A sum of squares for the Ising model in a tilted field on a square

Each site has a spin ½ with Pauli matrices X, Y, Z, and a string is a product of these. Enclose the lowest eigenvalue E₀ of
  (a) H = Z₁Z₂ + Z₁Z₄ + Z₂Z₃ + Z₃Z₄ − 2X₁ − 2X₂ − 2X₃ − 5X₄ − 2Z₁ − Z₂ − 2Z₃ − Z₄
  (b) H = −Z₁Z₂ − Z₁Z₄ − Z₂Z₃ − Z₃Z₄ − 4X₁ − 4X₂ − 4X₃ − 4X₄ − Z₁ − Z₂ − Z₃ − Z₄

Bounds are rounded outwards (lower ones down, upper ones up). Unless stated otherwise, percentages come from the rounded numbers as printed.

(a) Giving each term its own lowest eigenvalue, E₀ ≥ −21. The aim is to write the energy as a constant plus squares A†A, whose means cannot be negative. H is unchanged by the site permutation (1 3). Average the ground state over the group that this generates, and write ≃ between operators that then have equal means. Then H ≃ 2Z₁Z₂ + 2Z₁Z₄ − 4X₁ − 2X₂ − 5X₄ − 4Z₁ − Z₂ − Z₄. In A†A, two strings with real coefficients leave a cross term only if they commute, and a relative factor i reverses that. Take
  A₁ = 4 + Z₁Z₂ − 4X₂
    A₁² = 33 + 8Z₁Z₂ − 32X₂
  A₂ = 4 + Z₁Z₂ − 5X₁ − 3iY₁ + iZ₁Y₄
    A₂†A₂ = 52 + 8Z₁Z₂ − 40X₁ − 6X₁Z₂ − 30Z₁ − 10Y₁Y₄
  A₃ = 10 + 4Z₃Z₄ − 10X₄ − 2Z₄ − iY₃Z₄
    A₃†A₃ = 221 + 80Z₃Z₄ − 200X₄ − 40Z₄ − 16Z₃ − 8X₃ + 20Y₃Y₄ ≃ 221 + 80Z₁Z₄ − 200X₄ − 40Z₄ − 16Z₁ − 8X₁ + 20Y₁Y₄
  A₄ = 6 + 2Z₁Z₂ − 4X₁ − 4Z₁ − Z₂
    A₄² = 73 + 32Z₁Z₂ − 48X₁ − 52Z₁ − 28Z₂ + 8X₁Z₂
Let W = 4A₁² + 4A₂†A₂ + 2A₃†A₃ + 3A₄², and compare it with the energy term by term:
operator | coefficient in W | in 80H
Z₁Z₂ | 4·8 + 4·8 + 3·32 = 160 | 160
Z₁Z₄ | 2·80 = 160 | 160
X₁ | 4·(−40) + 2·(−8) + 3·(−48) = −320 | −320
X₂ | 4·(−32) = −128 | −160
X₄ | 2·(−200) = −400 | −400
Z₁ | 4·(−30) + 2·(−16) + 3·(−52) = −308 | −320
Z₂ | 3·(−28) = −84 | −80
Z₄ | 2·(−40) = −80 | −80
X₁Z₂ | 4·(−6) + 3·8 = 0 | 0
Y₁Y₄ | 4·(−10) + 2·20 = 0 | 0
1 | 4·33 + 4·52 + 2·221 + 3·73 = 1001 | 0
So 80H ≃ W − 1001 − 32X₂ − 12Z₁ + 4Z₂. As ⟨W⟩ ≥ 0 and no string's mean exceeds 1 in size, E₀ ≥ (−1001 − 32 − 12 − 4)/80 = −13.1125.

For an upper bound, take these blocks side by side (unnormalized, with Z = 1 on ↑):
  5|↑↑⟩ + 6|↑↓⟩ + 2|↓↑⟩ + 2|↓↓⟩ on sites 1 and 4, with ⟨X₁⟩ = 44/69, ⟨Z₁⟩ = 53/69, ⟨X₄⟩ = 68/69, ⟨Z₄⟩ = ⟨Z₁Z₄⟩ = −11/69
  2|↑↑⟩ + |↑↓⟩ + 3|↓↑⟩ + |↓↓⟩ on sites 2 and 3, with ⟨X₂⟩ = 14/15, ⟨Z₂⟩ = ⟨Z₂Z₃⟩ = −1/3, ⟨X₃⟩ = 2/3, ⟨Z₃⟩ = 11/15
A term's mean is the product of its parts' means in the blocks. This gives ⟨H⟩ = (53/69)·(−1/3) − 11/69 − 1/3 + (11/15)·(−11/69) − 2·(44/69) − 2·(14/15) − 2·(2/3) − 5·(68/69) − 2·(53/69) + 1/3 − 2·(11/15) + 11/69 ≤ −12.7787.

Hence −13.1125 ≤ E₀ ≤ −12.7787, a gap of 2.6% of the trial energy's depth below the spectrum's mean (at 0). Numerically (uncertified) E₀ ≈ −12.8860, so the lower bound has 68% of the slack. Of the unrounded lower bound's slack in the ground state, in shares rounded to add up, the squares in turn hold 8%, 16%, 19%, 12%, and the leftover terms 45%.

(b) Term by term, E₀ ≥ −24. H is unchanged by the site permutations (1 2 3 4) and (1 3). Average the ground state over the group that these generate, and write ≃ between operators that then have equal means. Then H ≃ −4Z₁Z₂ − 16X₁ − 4Z₁. Take
  A₁ = 11 − 3Z₃Z₄ − 11X₄ − 4Z₄
    A₁² = 267 − 66Z₃Z₄ − 242X₄ − 88Z₄ + 24Z₃ ≃ 267 − 66Z₁Z₂ − 242X₁ − 64Z₁
Let W = A₁²:
operator | in W | in 16H
Z₁Z₂ | −66 | −64
X₁ | −242 | −256
Z₁ | −64 | −64
1 | 267 | 0
So 16H ≃ W − 267 + 2Z₁Z₂ − 14X₁. Thus E₀ ≥ (−267 − 2 − 14)/16 = −283/16 = −17.6875.

For an upper bound, take these blocks side by side:
  5|↑↑⟩ + 3|↑↓⟩ + 3|↓↑⟩ + 2|↓↓⟩ on sites 1 and 2, with ⟨X₁⟩ = ⟨X₂⟩ = 42/47, ⟨Z₁⟩ = ⟨Z₂⟩ = 21/47, ⟨Z₁Z₂⟩ = 11/47
  5|↑↑⟩ + 3|↑↓⟩ + 3|↓↑⟩ + 2|↓↓⟩ on sites 3 and 4, with ⟨X₃⟩ = ⟨X₄⟩ = 42/47, ⟨Z₃⟩ = ⟨Z₄⟩ = 21/47, ⟨Z₃Z₄⟩ = 11/47
This gives ⟨H⟩ = −11/47 − (21/47)·(21/47) − (21/47)·(21/47) − 11/47 − 4·(42/47) − 4·(42/47) − 4·(42/47) − 4·(42/47) − 21/47 − 21/47 − 21/47 − 21/47 ≤ −16.9524.

Hence −17.6875 ≤ E₀ ≤ −16.9524, a gap of 4.3% of the trial energy's depth below the spectrum's mean (at 0). Numerically E₀ ≈ −17.0753, so the lower bound has 83% of the slack.